Onsager's bound for Au⁴⁷⁺

In atomic units and in the continuum, 32 electrons around a fixed charge 79 have H = Σ (pᵢ²/2 − 79/rᵢ) + Σ 1/rᵢⱼ, with 496 pairs. Bound the lowest energy E.

Final and intermediate bounds are rounded outwards (lower ones down, upper ones up), with their coefficients rounded in the safe direction. Gaps and percentages come from the printed numbers.

1. Bare shells. The repulsion is positive and can be dropped. The levels −6241/(2n²), with 2n² places each, fill as 2, 8, 18, 4, so E ≥ −(6241/2)·(2 + 8/4 + 18/9 + 4/16) = −156025/8 ≥ −19504.

2. Screened shells. Let v = δ/(e^(δr) − 1). Lowering the centrifugal 1/r² to v² + δv makes −79v solvable (Eckart), with levels −(79/n − nδ/2)²/2 for all ℓ < n. Once n²δ ≥ 158 a level counts as 0, which is higher. Their filled sum is at least
S = −(79 − δ/2)² − 4(79/2 − δ)² − 9(79/3 − 3δ/2)² = −18723 + 1106δ − 49δ²/2, if δ ≥ 79/8, which unbinds n = 4 and leaves 4 of the 32 at zero energy.
A cloud with potential Q(1/r − v) turns p²/2 − 79/r into Q/79 of the screened operator plus 1 − Q/79 of the bare one, and each is filled separately.

3. Onsager's inequality. The kernel (1 − e^(−μr))/r < 1/r is positive definite, and completing its square about a potential u(r)/r with u(0) = 0 gives Σ 1/rᵢⱼ ≥ Σ u(rᵢ)/rᵢ − ½∫(u′² + u″²/μ²)dr − 16μ. For u = Q(1 − rv) the integral term is Q²(δ + δ³/(5μ²))(15 − π²)/36, and (15 − π²)/36 < 1/7. The best μ/δ is near (Q²/280)^(1/3). Here and below, the rows show the best Q from a scan of integers, and a few others.
Q = 16, μ = 0.97δ: E ≥ (16/79)S − (63/79)·19504 − (256/7 + 256/(35·0.97²) + 32·0.97/2)δ ≥ −19346 + 164.1δ − 4.963δ², at least −17991 for δ = 17.
Q = 24, μ = 1.3δ: E ≥ (24/79)S − (55/79)·19504 − (576/7 + 576/(35·1.3²) + 32·1.3/2)δ ≥ −19267 + 223.1δ − 7.444δ², at least −17596 for δ = 15.
Q = 32, μ = 1.5δ: E ≥ (32/79)S − (47/79)·19504 − (1024/7 + 1024/(35·1.5²) + 32·1.5/2)δ ≥ −19188 + 264.7δ − 9.925δ², at least −17425 for δ = 13.
Q = 35, μ = 1.6δ: E ≥ (35/79)S − (44/79)·19504 − (1225/7 + 1225/(35·1.6²) + 32·1.6/2)δ ≥ −19158 + 275.7δ − 10.86δ², at least −17410 for δ = 13.

4. A trial state. For this bound, take the filling 1s² 2p⁶ 2s² 3d¹⁰ 3s² 3p⁶ 4f⁴, which needn't be the atom's own. Average over determinants and drop exchange. By Newton's theorem each pair repels by at most ⟨1/r⟩ of its later member, so each subshell sees a point charge Z* and can be hydrogenic. Within a nodeless one there is a further factor 1 − C(4n, 2n)/16ⁿ, at most 5/8 for 1s, 0.73 for 2p, 0.78 for 3d and 0.81 for 4f. Some combination of hydrogenic 2p and 3p is orthogonal to the 2p already chosen, and serves as 3p with energy at most −Z*²/18; likewise for 2s and 3s.
1s²: Z* = 79 − 5/16 = 78.6875, energy −2·78.6875²/2 ≤ −6191
2p⁶: Z* = 79 − 2 − 2.5·0.73 = 75.175, energy −6·75.175²/8 ≤ −4238
2s²: Z* = 79 − 8 − 0.5 = 70.5, energy −2·70.5²/8 ≤ −1242
3d¹⁰: Z* = 79 − 10 − 4.5·0.78 = 65.49, energy −10·65.49²/18 ≤ −2382
3s²: Z* = 79 − 20 − 0.5 = 58.5, energy −2·58.5²/18 ≤ −380
3p⁶: Z* = 79 − 22 − 2.5 = 54.5, energy −6·54.5²/18 ≤ −990
4f⁴: Z* = 79 − 28 − 1.5·0.81 = 49.785, energy −4·49.785²/32 ≤ −309
The sum gives E ≤ −15732.

Result: −17410 ≤ E ≤ −15732. Relative to the trial state's total binding, 15732, the gaps are 24.0% (no repulsion) and 10.7% (Onsager). Screening with Q = 35 closes 55.5% of the first gap.

Uncertified slack: at Q = 35 and δ = 13 the true one-particle levels are 1s² −2902.4, 2s² −589.5, 2p⁶ −583.6, 3s² −198.1, 3p⁶ −193.3, 3d¹⁰ −183.3, 4s² −90.4, 4p² −87.6. They sum to about −14230, against (35/79)S − (44/79)·19504 ≈ −14622, so step 2 loses 392. A numerical mean field with exchange gives −16314, which is 582 below the trial bound. That leaves 704 of the gap 1678 to Onsager's step and that estimate's own error.

Second case. Onsager's bound for Lv⁸⁴⁺. 32 electrons around a fixed charge 116 have H = Σ (pᵢ²/2 − 116/rᵢ) + Σ 1/rᵢⱼ, with 496 pairs.

1. Bare shells. The levels −6728/n², with 2n² places each, fill as 2, 8, 18, 4, so E ≥ −6728·(2 + 8/4 + 18/9 + 4/16) = −42050.

2. Screened shells. Their filled sum is at least
S = −(116 − δ/2)² − 4(58 − δ)² − 9(116/3 − 3δ/2)² = −40368 + 1624δ − 49δ²/2, if δ ≥ 29/2, which unbinds n = 4 and leaves 4 of the 32 at zero energy.

3. One kernel for everything. The kernel w = 1/r − v has a positive Fourier transform (Mathieu's inequality), and w(0) = δ/2. So the w-energy of 32 unit charges and a central −Q, self-energies included, isn't negative: Σ 1/rᵢⱼ ≥ QΣ w(rᵢ) − (32 + Q²)δ/4.
Q = 16: E ≥ (4/29)S − (25/29)·42050 − (32/4 + 256/4)δ ≥ −41818 + 152δ − 3.380δ², at least −40110 for δ = 22.
Q = 21: E ≥ (21/116)S − (95/116)·42050 − (32/4 + 441/4)δ ≥ −41746 + 175.7δ − 4.436δ², at least −40007 for δ = 20.
Q = 32: E ≥ (8/29)S − (21/29)·42050 − (32/4 + 1024/4)δ ≥ −41586 + 184δ − 6.759δ², at least −40347 for δ = 15.

4. Onsager's inequality. The kernel (1 − e^(−μr))/r < 1/r is positive definite, and completing its square about a potential u(r)/r with u(0) = 0 gives Σ 1/rᵢⱼ ≥ Σ u(rᵢ)/rᵢ − ½∫(u′² + u″²/μ²)dr − 16μ. The best μ/δ is near (Q²/280)^(1/3).
Q = 16, μ = 0.97δ: E ≥ (4/29)S − (25/29)·42050 − (256/7 + 256/(35·0.97²) + 32·0.97/2)δ ≥ −41818 + 164.1δ − 3.380δ², at least −39827 for δ = 24.
Q = 24, μ = 1.3δ: E ≥ (6/29)S − (23/29)·42050 − (576/7 + 576/(35·1.3²) + 32·1.3/2)δ ≥ −41702 + 223.1δ − 5.069δ², at least −39248 for δ = 22.
Q = 32, μ = 1.5δ: E ≥ (8/29)S − (21/29)·42050 − (1024/7 + 1024/(35·1.5²) + 32·1.5/2)δ ≥ −41586 + 264.7δ − 6.759δ², at least −38996 for δ = 20.
Q = 36, μ = 1.7δ: E ≥ (9/29)S − (20/29)·42050 − (1296/7 + 1296/(35·1.7²) + 32·1.7/2)δ ≥ −41528 + 278.8δ − 7.604δ², at least −38974 for δ = 18.

5. A trial state.
1s²: Z* = 116 − 5/16 = 115.6875, energy −2·115.6875²/2 ≤ −13383
2p⁶: Z* = 116 − 2 − 2.5·0.73 = 112.175, energy −6·112.175²/8 ≤ −9437
2s²: Z* = 116 − 8 − 0.5 = 107.5, energy −2·107.5²/8 ≤ −2889
3d¹⁰: Z* = 116 − 10 − 4.5·0.78 = 102.49, energy −10·102.49²/18 ≤ −5835
3s²: Z* = 116 − 20 − 0.5 = 95.5, energy −2·95.5²/18 ≤ −1013
3p⁶: Z* = 116 − 22 − 2.5 = 91.5, energy −6·91.5²/18 ≤ −2790
4f⁴: Z* = 116 − 28 − 1.5·0.81 = 86.785, energy −4·86.785²/32 ≤ −941
The sum gives E ≤ −36288.

Result: −38974 ≤ E ≤ −36288. Relative to the trial state's total binding, 36288, the gaps are 15.9% (no repulsion), 10.2% (Onsager, one kernel) and 7.4% (Onsager). Screening with Q = 36 closes 53.4% of the first gap.

Uncertified slack: at Q = 36 and δ = 18 the true one-particle levels are 1s² −6416.6, 2s² −1407.5, 2p⁶ −1399.5, 3s² −529.2, 3p⁶ −522.5, 3d¹⁰ −508.7, 4s² −261.9, 4p² −257.5. They sum to about −34364, against (9/29)S − (20/29)·42050 ≈ −34920, so step 2 loses 556. A numerical mean field with exchange gives −37242, which is 954 below the trial bound. That leaves 1176 of the gap 2686 to Onsager's step and that estimate's own error.